Two-electron density-matrix bounds for the heptatrienyl radical (C₇H₉), (11e, 11o)

The model geometry is planar C2v, with these bond lengths in Å: C1–C2, C6–C7 1.34; C2–C3, C5–C6 1.41; C3–C4, C4–C5 1.38; C1–H1, C7–H9 1.08; C1–H2, C7–H8 1.08; C2–H3, C6–H7 1.08; C3–H4, C5–H6 1.08; C4–H5 1.08. Angles: C5–C4–C3 124°, C2–C3–C4 124°, C1–C2–C3 124°, H4–C3–C4 119°, H3–C2–C3 117°, H1–C1–C2 121°, H2–C1–C2 122°. Dihedrals: C5–C4–C3–C2 180°, C1–C2–C3–C4 180°, H1–C1–C2–C3 0°. H is the Coulomb Hamiltonian of 11 electrons in the 11 natural orbitals of a ²A₂ CASSCF/6-31G solution, with 20 inner orbitals (11 a₁, 9 b₂) kept full. This finite model is defined by its integrals in double precision, and its lower bounds say nothing about the continuum.

Orbitals (C2v labels; main atomic weights):
1 (a₁): σ(C3–C4, C4–C5); C3/C5 2p 40%, C4 2s 27%, C4 2p 20%
2 (b₂): σ(C3–C4, C4–C5); C4 2p 50%, C3/C5 2p 36%
3 (b₁): π(C–C); C3/C5 2p 41%, C4 2p 26%, C2/C6 2p 24%
4 (a₂): π(C–C); C2/C6 2p 49%, C1/C7 2p 34%
5 (b₁): π(C–C); C1/C7 2p 41%, C2/C6 2p 25%, C4 2p 24%
6 (a₂): nonbonding π; C3/C5 2p 66%, C1/C7 2p 33%
7 (b₁): π*(C–C); C1/C7 2p 40%, C2/C6 2p 27%, C4 2p 24%
8 (a₂): π*(C–C); C2/C6 2p 50%, C1/C7 2p 32%
9 (b₁): π*(C–C); C3/C5 2p 41%, C4 2p 26%, C2/C6 2p 24%
10 (a₁): σ*(C3–C4, C4–C5); C4 2s 39%, C3/C5 2p 27%, C3/C5 2s 20%
11 (b₂): σ*(C3–C4, C4–C5); C4 2p 46%, C3/C5 2p 28%

The determinant Φ with occupations |22222100000⟩ and unpaired spins up lies at −270.1257 hartree. E is H's lowest doublet eigenvalue, in millihartree (mEh) from there, and −E will be called the correlation energy. How closely does each positivity condition bound E, and what does it forbid?

Energy bounds are rounded outwards (lower ones down, upper ones up). The gaps and percentages that follow come from the printed numbers, and are rounded down where marked ≥.

⟨H⟩ is linear in the one- and two-electron density matrices (the moments), so its minimum under conditions that every state obeys is a lower bound, here certified in interval arithmetic. The minimizing moments are called the optimum. With annihilators a, occupations n = a†a and their total N, ⟨B†B⟩ ≥ 0 for any linear combination B of monomials aa (D), a†a† (Q) or a†a (G). For aaa (T1) or a†aa (T2), the three-electron terms cancel in ⟨B†B + BB†⟩ ≥ 0. With S_z = S = 1/2, the sum rules are ⟨X(N↑ − 6)⟩ = ⟨X(N↓ − 5)⟩ = ⟨XS₊⟩ = 0 for X = 1 or a†a. They fix 15 ↑↑, 30 ↑↓ and 10 ↓↓ electron pairs, and 10, 30 and 15 hole pairs. The 2,769 distinct moments fill blocks of these sizes.
operators | A₁ | A₂ | B₁ | B₂
D, Q, ΔS_z = 0 | 33 | 28 | 28 | 32
D, Q, ΔS_z = ±1 | 11 | 14 | 14 | 16
G, ΔS_z = 0 | 66 | 56 | 56 | 64
G, ΔS_z = ±1 | 33 | 28 | 28 | 32
T1, ΔS_z = ±1/2 | 152 | 153 | 148 | 152
T1, ΔS_z = ±3/2 | 44 | 41 | 36 | 44
T2, ΔS_z = ±1/2 | 478 | 492 | 488 | 478
T2, ΔS_z = ±3/2 | 152 | 153 | 148 | 152

H couples Φ by V = 67 mEh to a function with occupations |22221110000⟩ that lies Δ = 358 above it, so those two alone reach about Δ/2 − √(V² + Δ²/4) = −12. Full CI (26,176 ²A₂ functions) gives a state Ψ with the leading weights |22222100000⟩ 0.800, |22221110000⟩ 0.046, |22212101000⟩ 0.018, |22211111000⟩ 0.017, |22220120000⟩ 0.014, |22122100100⟩ 0.013 and occupations 1.985, 1.980, 1.939, 1.913, 1.855, 1.002, 0.148, 0.085, 0.058, 0.019, 0.016. Ψ proves E ≤ −157.525 and is numerically exact, so a lower bound's gap to that is its own slack. Among cheaper upper bounds, CISD (264 functions) gives −138.9, CISDT (1,868 functions) gives −148.3 and CISDTQ (6,914 functions) gives −156.62, with excitations counted by orbital occupations.

In the ladder, Pauli caps each spin orbital at one electron. An eigenvalue is the least value of a condition's mean square over B with coefficients of norm 1, and the last column has those below −10⁻⁵ of the next two conditions, at each optimum.
conditions | E ≥ | gap | gap over −E | seconds | eigenvalues
D | −7096 | 6938.475 | 4405% | 9.8 | Q −2.8, G −17
D+Pauli | −5794 | 5636.475 | 3578% | 8.7 | Q −1.0, G −8.5
DQ | −2503 | 2345.475 | 1489% | 9.5 | G −3.8, T1 −0.49
DG | −182.5 | 24.975 | 16% | 11 | Q −0.031, T1 −0.029
DQG | −178.1 | 20.575 | 13% | 12 | T1 −0.013, T2 −0.022
DQG+T1 | −165.19 | 7.665 | 4.9% | 24 | T2 −0.0051
DQG+T2 | −158.323 | 0.798 | 0.51% | 188 | T1 −0.00008
DQG+T1+T2 | −158.319 | 0.794 | 0.50% | 201 | –

D alone lets orbital 1 [σ(C3–C4, C4–C5)] hold 3.77 electrons, and Pauli closes 19% of the D gap.

The D+Pauli optimum violates Q, for example on orbitals 1 [σ(C3–C4, C4–C5)] and 4 [π(C–C)]. For B = a†₁↑a†₄↑, B†B = (1−n₁↑)(1−n₄↑) = 1 − n₁↑ − n₄↑ + n₁↑n₄↑ has the rounded mean 0.000 in Ψ, but −0.988 in that optimum. In all, Q closes 58% of the D+Pauli gap. Imposing this inequality alone gains next to nothing. All of Q on these 2 orbitals gives E ≥ −5640, or 4.7% of the gain from Q.

The DQ optimum violates G, for example on orbitals 4 [π(C–C)] and 10 [σ*(C3–C4, C4–C5)]. For B = a†₄↑a₁₀↓, B†B = (1−n₄↑)n₁₀↓ = n₁₀↓ − n₄↑n₁₀↓ has the rounded mean 0.000 in Ψ, but −0.930 in that optimum. In all, G closes 99.1% of the DQ gap. Imposing this inequality alone gains next to nothing. All of G on these 2 orbitals gains next to nothing.

The DG optimum violates Q, for example on orbitals 3, 4, 5 [π(C–C)] and 7, 8, 9 [π*(C–C)]. Take B₁ = a†₄↑a†₈↑, B₂ = a†₅↑a†₇↑ and B₃ = a†₃↑a†₉↑.
rounded mean of | Ψ | DG
B₁†B₁ = (1−n₄↑)(1−n₈↑) = 1 − n₄↑ − n₈↑ + n₄↑n₈↑ | 0.016 | 0.008
B₂†B₂ = (1−n₅↑)(1−n₇↑) = 1 − n₅↑ − n₇↑ + n₅↑n₇↑ | 0.020 | 0.007
B₃†B₃ = (1−n₃↑)(1−n₉↑) = 1 − n₃↑ − n₉↑ + n₃↑n₉↑ | 0.012 | 0.006
B₁†B₂ = a₈↑a₄↑a†₅↑a†₇↑ = a†₅↑a†₇↑a₈↑a₄↑ | 0.011 | 0.010
B₁†B₃ = a₈↑a₄↑a†₃↑a†₉↑ = a†₃↑a†₉↑a₈↑a₄↑ | −0.004 | −0.006
B₂†B₃ = a₇↑a₅↑a†₃↑a†₉↑ = a†₃↑a†₉↑a₇↑a₅↑ | 0.006 | 0.008
For B = B₁ − B₂ + B₃, the last column gives ⟨B†B⟩ = 0.008 + 0.007 + 0.006 − 2×0.010 − 2×0.006 − 2×0.008 = −0.027, against 0.006 in Ψ. In all, Q closes 18% of the DG gap. Imposing this 3×3 block alone gains next to nothing. All of Q on these 6 orbitals gives E ≥ −182.1, or 9.1% of the gain from Q.

The DQG optimum violates T1, for example on orbitals 1 [σ(C3–C4, C4–C5)], 3 [π(C–C)] and 10 [σ*(C3–C4, C4–C5)]. For B = a₁₀↓a₃↑a₁↑ (braces are anticommutators), {B†, B} = n₁↑n₃↑n₁₀↓ + (1−n₁↑)(1−n₃↑)(1−n₁₀↓) = 1 − n₁↑ − n₃↑ − n₁₀↓ + n₁↑n₃↑ + n₁↑n₁₀↓ + n₃↑n₁₀↓ has the mean 0.0051 in Ψ, but −0.0018 in that optimum. In all, T1 closes 63% of the DQG gap. Imposing this inequality alone gains next to nothing. All of T1 on these 3 orbitals gains next to nothing.

The DQG optimum violates T2, for example on orbitals 2 [σ(C3–C4, C4–C5)], 5 [π(C–C)] and 11 [σ*(C3–C4, C4–C5)]. For B = a†₅↓a₁₁↑a₂↑, {B†, B} = n₂↑(1−n₅↓)n₁₁↑ + (1−n₂↑)n₅↓(1−n₁₁↑) = n₅↓ − n₂↑n₅↓ + n₂↑n₁₁↑ − n₅↓n₁₁↑ has the mean 0.0032 in Ψ, but −0.0019 in that optimum. In all, T2 closes 96% of the DQG gap. Imposing this inequality alone gains next to nothing. All of T2 on these 3 orbitals gains next to nothing.

T2 closes 90% of the DQG+T1 gap. Its eigenvalue −0.0051 at that optimum belongs to B = 0.38 a†₇↑a₉↑a₆↑ − 0.28 a†₃↓a₆↑a₅↓ + 0.23 n₄↓a₆↑ − 0.21 n₈↑a₆↑ − 0.20 n₆↓a₆↑ + …

The optima's moments, here and above, are uncertified. In this selection, n with no arrow counts both spins, and S is an orbital's spin.
rounded mean of | Ψ | DQG+T1+T2 | DQG+T1 | DQG | DQ
n₁ | 1.985 | 1.984 | 1.983 | 1.980 | 1.099
n₂ | 1.980 | 1.980 | 1.975 | 1.976 | 1.099
n₃ | 1.939 | 1.939 | 1.939 | 1.934 | 1.047
n₄ | 1.913 | 1.913 | 1.910 | 1.907 | 1.000
n₅ | 1.855 | 1.853 | 1.846 | 1.837 | 1.024
n₆ | 1.002 | 1.002 | 1.005 | 1.005 | 1.001
n₇ | 0.148 | 0.150 | 0.159 | 0.164 | 0.981
n₈ | 0.085 | 0.085 | 0.089 | 0.092 | 1.000
n₉ | 0.058 | 0.058 | 0.057 | 0.062 | 0.946
n₁₀ | 0.019 | 0.020 | 0.020 | 0.023 | 0.901
n₁₁ | 0.016 | 0.016 | 0.017 | 0.021 | 0.901
a†₇↑a†₇↓a₅↓a₅↑ | −0.118 | −0.119 | −0.124 | −0.130 | −0.236
a†₈↑a†₈↓a₄↓a₄↑ | −0.075 | −0.075 | −0.076 | −0.084 | 0.031
a†₇↑a†₇↓a₄↓a₄↑ | −0.056 | −0.056 | −0.054 | −0.058 | 0.045
S₅·S₆ | −0.024 | −0.024 | −0.025 | −0.028 | −0.022
S₆·S₇ | −0.024 | −0.024 | −0.024 | −0.026 | 0.073

So −158.319 ≤ E ≤ −157.525. CISD provably holds at least 138.9/178.1 ≥ 77.9% of the correlation energy by DQG, and 138.9/158.319 ≥ 87.7% by DQG+T1+T2.